Ground-state bootstrap of a soft mode with two components

On the whole of ℝ², with ħ = 1, H = ½(p_x² + p_y²) + V and
  V = −0.25(x² + y²) − 0.1(x² + y²)² + 0.5x²y² + 0.1(x² + y²)³.
Bound the ground energy E₀ on both sides.

Bounds, including derived ones, are rounded outwards (lower ones down, upper ones up). Widths, growth factors and percentages come from the printed numbers, and keep two significant digits.

Expanded, V = 0.1x⁶ + 0.3x⁴y² + 0.3x²y⁴ + 0.1y⁶ − 0.1x⁴ + 0.3x²y² − 0.1y⁴ − 0.25x² − 0.25y². The ground state is invariant under y → −y, x → −x and (x, y) → (y, x). The partial derivatives of V are
  V_x = 0.6x⁵ + 1.2x³y² + 0.6xy⁴ − 0.4x³ + 0.6xy² − 0.5x
  V_y = 0.6x⁴y + 1.2x²y³ + 0.6y⁵ + 0.6x²y − 0.4y³ − 0.5y
Stationarity, ⟨[H, O]⟩ = 0, gives
  O = xp_x: ⟨p_x²⟩ = 0.6⟨x⁶⟩ + 1.2⟨x⁴y²⟩ + 0.6⟨x²y⁴⟩ − 0.4⟨x⁴⟩ + 0.6⟨x²y²⟩ − 0.5⟨x²⟩
So E₀ = ⟨ε⟩, with ε = 0.4x⁶ + 1.2x⁴y² + 1.2x²y⁴ + 0.4y⁶ − 0.3x⁴ + 0.9x²y² − 0.3y⁴ − 0.5x² − 0.5y².

Every state has ⟨O†O⟩ ≥ 0, and the ground state also has ⟨O†[H, O]⟩ ≥ 0, as O cannot lower its energy. For O = ∂_x + W, with a polynomial W, these are ⟨P⟩ ≥ 0 and ⟨N⟩ ≥ 0, where
  P = xV_x + W² − W_x, N = ½V_xx − 2WV_x + 0.5|∇W|², and likewise in the other variables.

From below:
  O = ∂_x + 0.55x + 0.24x³ + 0.46xy²: P₁ = 0.6576x⁶ + 1.4208x⁴y² + 0.8116x²y⁴ − 0.136x⁴ + 1.106x²y² − 0.9175x² − 0.46y² − 0.55
  O = ∂_y + 0.55y + 0.46x²y + 0.24y³: P₂ = 0.8116x⁴y² + 1.4208x²y⁴ + 0.6576y⁶ + 1.106x²y² − 0.136y⁴ − 0.46x² − 0.9175y² − 0.55
  ε − 0.5P₁ − 0.5P₂ = 0.0712x⁶ + 0.0838x⁴y² + 0.0838x²y⁴ + 0.0712y⁶ − 0.232x⁴ − 0.206x²y² − 0.232y⁴ + 0.18875x² + 0.18875y² + 0.55
This equals 0.547 + Σ vᵀGv, where the positive pivots of G's Gaussian elimination show that it is a sum of squares:
  v = (y², x², 1), G = [0.0006, 0.00044, −0.000775; 0.00044, 0.0006, −0.000775; −0.000775, −0.000775, 0.003], pivots ≈ 6.0×10⁻⁴, 2.8×10⁻⁴, 0.0018
  v = (xy², x³, x), G = [0.02078, 0.03151, −0.05172; 0.03151, 0.0712, −0.1163; −0.05172, −0.1163, 0.1903], pivots ≈ 0.021, 0.023, 3.2×10⁻⁴
  v = (y³, x²y, y), G = [0.0712, 0.03151, −0.1163; 0.03151, 0.02078, −0.05172; −0.1163, −0.05172, 0.1903], pivots ≈ 0.071, 0.0068, 3.2×10⁻⁴
Hence E₀ ≥ 0.547.

From above:
  O = ∂_x + 2.6x: N₃ = −3.12x⁶ − 6.24x⁴y² − 3.12x²y⁴ + 3.58x⁴ − 1.32x²y² + 0.3y⁴ + 2x² + 0.3y² + 3.13
  O = ∂_y + 2.6y: N₄ = −3.12x⁴y² − 6.24x²y⁴ − 3.12y⁶ + 0.3x⁴ − 1.32x²y² + 3.58y⁴ + 0.3x² + 2y² + 3.13
  −ε − 0.16N₃ − 0.16N₄ = 0.0992x⁶ + 0.2976x⁴y² + 0.2976x²y⁴ + 0.0992y⁶ − 0.3208x⁴ − 0.4776x²y² − 0.3208y⁴ + 0.132x² + 0.132y² − 1.0016
This equals −1.26 + Σ vᵀGv:
  v = (y², x², 1), G = [0.0564, 0.0604, −0.11415; 0.0604, 0.0668, −0.1245; −0.11415, −0.1245, 0.2584], pivots ≈ 0.056, 0.0021, 0.025
  v = (xy², x³, x), G = [0.2976, 0.1488, −0.2992; 0.1488, 0.0992, −0.1938; −0.2992, −0.1938, 0.381], pivots ≈ 0.30, 0.025, 0.0014
  v = (y³, y), G = [0.0992, −0.1886; −0.1886, 0.3603], pivots ≈ 0.099, 0.0017
Hence E₀ ≤ 1.26.

Give weight 1 to x and y and weight 3 to each momentum. Both conditions, for all O up to a total weight, and stationarity, for products of two such O, form a semidefinite program in the moments. Its least and greatest ⟨H⟩ bound E₀, and its duals are checked exactly. The width between the bounds is relative to the zero-point energy, E₀ − min V ≈ 0.881.

constraints | free moments | lower | upper | width | seconds
⟨V⟩ with position moments only | 5 | −0.2744 | none | — | 0.02
weight 3, without ⟨O†[H, O]⟩ ≥ 0 | 5 | 0.552 | none | — | 0.03
weight 3 (12 operators) | 7 | 0.552 | 1.057 | 0.57 | 0.05
weight 4 (21 operators) | 12 | 0.577 | 0.630 | 0.060 | 0.1
weight 5 (33 operators) | 18 | 0.6050 | 0.6099 | 0.0056 | 0.1
weight 6 (51 operators) | 24 | 0.606854 | 0.60708 | 2.6×10⁻⁴ | 0.2
weight 7 (75 operators) | 33 | 0.60694656 | 0.60694697 | 4.7×10⁻⁷ | 0.4
weight 8 (105 operators) | 42 | 0.606946743 | 0.606946747 | 4.5×10⁻⁹ | 1

Trial states give E₀ ≤ 0.638 (Hartree product) and E₀ ≤ 0.606946747 (44 oscillator states a variable). The bootstrap's upper bound passes the first at weight 4.

With constraints left out at weight 6, each bound's distance from the opposite end of the best interval, [0.606946743, 0.606946747], grows by the factor in brackets:

restriction | lower | upper
momenta appear in no product | 0.5995 (×80) | 1.003 (×3000)
no product of two momenta | 0.60684 (×1.2) | 0.60714 (×1.5)
no O above weight 3 mixes variables | 0.6036 (×36) | 0.776 (×1300)
⟨O†[H, O]⟩ ≥ 0 only to weight 5, stationarity kept | 0.6050 (×21) | 0.60723 (×2.1)
⟨O†O⟩ only to weight 5 | 0.60682 (×1.4) | 0.6082 (×9.4)

The same constraints bound other means. The further columns are uncertified.

mean of | certified at weight 6 | a loose optimum at weight 3, without ⟨O†[H, O]⟩ ≥ 0 | Hartree product state
x² | [0.46413, 0.46459] | 0.4670 | 0.44
x²y² | [0.17433, 0.17466] | 0.18 | 0.19
x⁴ | [0.56415, 0.56501] | 0.6738 | 0.50
p_x² | [0.58634, 0.58659] | 0.55 | 0.60

The loose optimum has ⟨x⁴⟩/⟨x²⟩² = 3.09, while the true ratio is in [2.613, 2.623]. O = x − 0.06x³ − 0.1xy² has zero mean, ⟨O[H, O]⟩ ≤ 0.3887 and ⟨O²⟩ ≥ 0.3691, so E₁ − E₀ ≤ 1.054 (diagonalization gives 1.051). A Gaussian with variances 0.4 and 0.4 gives E₀ ≤ 0.6842, above the best upper bound by 8.8% of the zero-point energy.